A donor in a square quantum well in a strong magnetic field

A unit charge sits at the origin, and the electron is kept to −1 < z < 3 by hard walls, with no image forces. In effective atomic units the nonrelativistic electron has H = ½(p + A)² − 10 − 1/r, with A = 10(−y, x, 0), so B = 20, and the lowest Landau level is at 0. In the 3D continuum, enclose E, the second level with L_z = −2.

Bounds, including those on constants and percentages, are rounded outwards (lower ones down, upper ones up), as are the least and greatest depths. Gaps and percentages come from the printed numbers.

Binding is measured from the empty well's second level, (1/8)π² ≈ 1.233701.

The Landau level n costs 20n. Let Vₙ(z) be the attraction's element between levels 0 and n. A unit charge at the origin has V₀ = √10·[(3 − 4ζ² + 4ζ⁴)g + 6ζ − 4ζ³]/8, with ζ = √10·|z| and g = √π exp(ζ²) erfc ζ. That peaks at (3/8)√(10π) ≤ 2.11, where (Vₙ/V₀)² = 1/12, 3/128 and 5/512 for n = 1, 2, 3, and falls as 1/|z| − 0.15/|z|³. On n ≥ 1, a computed matrix norm gives 1/r ≤ 0.53n√B, so the attraction and E use at most 0.53/√20 + 1.2338/20 ≤ 0.19 of those levels' cost. Completing the square on them puts E between the second levels of the 1D wells V₀ and
  W = V₀ + Y/0.81,  Y = Σ Vₙχₙ over all n ≥ 1.
Freezing z gives χₙ = Vₙ/(20n), and Schur's test allows the smoothed χₙ = (20n + ½p_z²)⁻¹Vₙ, taken on the whole line. The table's Y is summed from unrounded Vₙ.
z | axial attraction | V₀ | V₁ | V₂ | frozen Y | smoothed Y
0 | ∞ | 2.10 | 0.607 | 0.32 | 0.022 | 0.018
0.125 | 8.00 | 2.01 | 0.530 | 0.26 | 0.016 | 0.014
0.25 | 4.00 | 1.81 | 0.395 | 0.16 | 0.0086 | 0.0084
0.5 | 2.00 | 1.39 | 0.194 | 0.054 | 0.0020 | 0.0023
1 | 1.00 | 0.882 | 0.0541 | 0.0073 | 1.5e-4 | 1.8e-4
2.5 | 0.400 | 0.391 | 0.00506 | 1.6e-4 | 1.3e-6 | 1.3e-6

The nodes of u″ = −q²u, q² = 2(depth + ε), count the levels below ε. Take ε = 0.187 with the frozen W's greatest depth in each step, and ε = 0.334 with V₀'s least. Start from u(−1) = 0, and carry q and u′/u unrounded.
z | greatest | q | final u′/u | least | q | final u′/u
−1 to −0.6 | 1.27 | 1.71 | 2.10 | 0.882 | 1.56 | 2.17
−0.6 to −0.4 | 1.56 | 1.87 | 0.948 | 1.25 | 1.78 | 1.04
−0.4 to −0.29 | 1.75 | 1.97 | 0.466 | 1.54 | 1.94 | 0.553
−0.29 to −0.2 | 1.91 | 2.05 | 0.0805 | 1.73 | 2.03 | 0.169
−0.2 to 0 | 2.13 | 2.15 | −0.893 | 1.89 | 2.11 | −0.750
0 to 0.2 | 2.13 | 2.15 | −2.32 | 1.89 | 2.11 | −2.02
0.2 to 0.5 | 1.91 | 2.05 | −18.9 | 1.39 | 1.86 | −9.84
0.5 to 1 | 1.4 | 1.78 | 1.74 (after a node) | 0.882 | 1.56 | 2.17 (after a node)
1 to 1.2 | 0.885 | 1.46 | 0.957 | 0.759 | 1.48 | 1.19
1.2 to 1.4 | 0.762 | 1.38 | 0.474 | 0.665 | 1.41 | 0.626
1.4 to 1.5 | 0.668 | 1.31 | 0.288 | 0.626 | 1.39 | 0.407
1.5 to 1.8 | 0.629 | 1.28 | −0.208 | 0.53 | 1.31 | −0.124
1.8 to 2 | 0.533 | 1.20 | −0.524 | 0.481 | 1.28 | −0.469
2 to 2.3 | 0.484 | 1.16 | −1.13 | 0.422 | 1.23 | −1.11
2.3 to 3 | 0.425 | 1.11 | −828 | 0.327 | 1.15 | 1390 (after a node)
With 1 and 2 nodes, 0.187 ≤ E ≤ 0.334.

With fine steps, and χ₁ to χ_N smoothed and used in the trial f(z)(|0⟩ + Σχₙ|n⟩):
N | lower | upper | gap/binding | seconds
0 | 0.2581 | 0.2614 | 0.34% | 0.2
1 | 0.2584 | 0.2595 | 0.11% | 0.2
3 | 0.25846 | 0.25921 | 0.077% | 0.1
10 | 0.25846 | 0.25918 | 0.074% | 0.1
40 | 0.25846 | 0.25917 | 0.073% | 0.1
Relative gaps use the electron's binding energy at the best upper bound, 0.974531. The adiabatic approximation, which keeps V₀ alone, has its level between 0.26131 and 0.26136. So the fine steps account for a gap of at most 0.0052%, and that approximation misses between 0.21% and 0.30% of the binding.

The adiabatic state has ⟨V₀⟩ ≈ 0.869, ⟨z⟩ ≈ 1.3 and √⟨z²⟩ ≈ 1.57 (uncertified), and rms distance from the axis √(6/20) ≈ 0.548.

Varying the lower wall's z at fixed width:
lower wall's z | lower | upper
0 | 0.59842 | 0.59874
−0.5 | 0.36699 | 0.36772
−1 | 0.25846 | 0.25917
−1.5 | 0.25096 | 0.25160
−2 | 0.26069 | 0.26131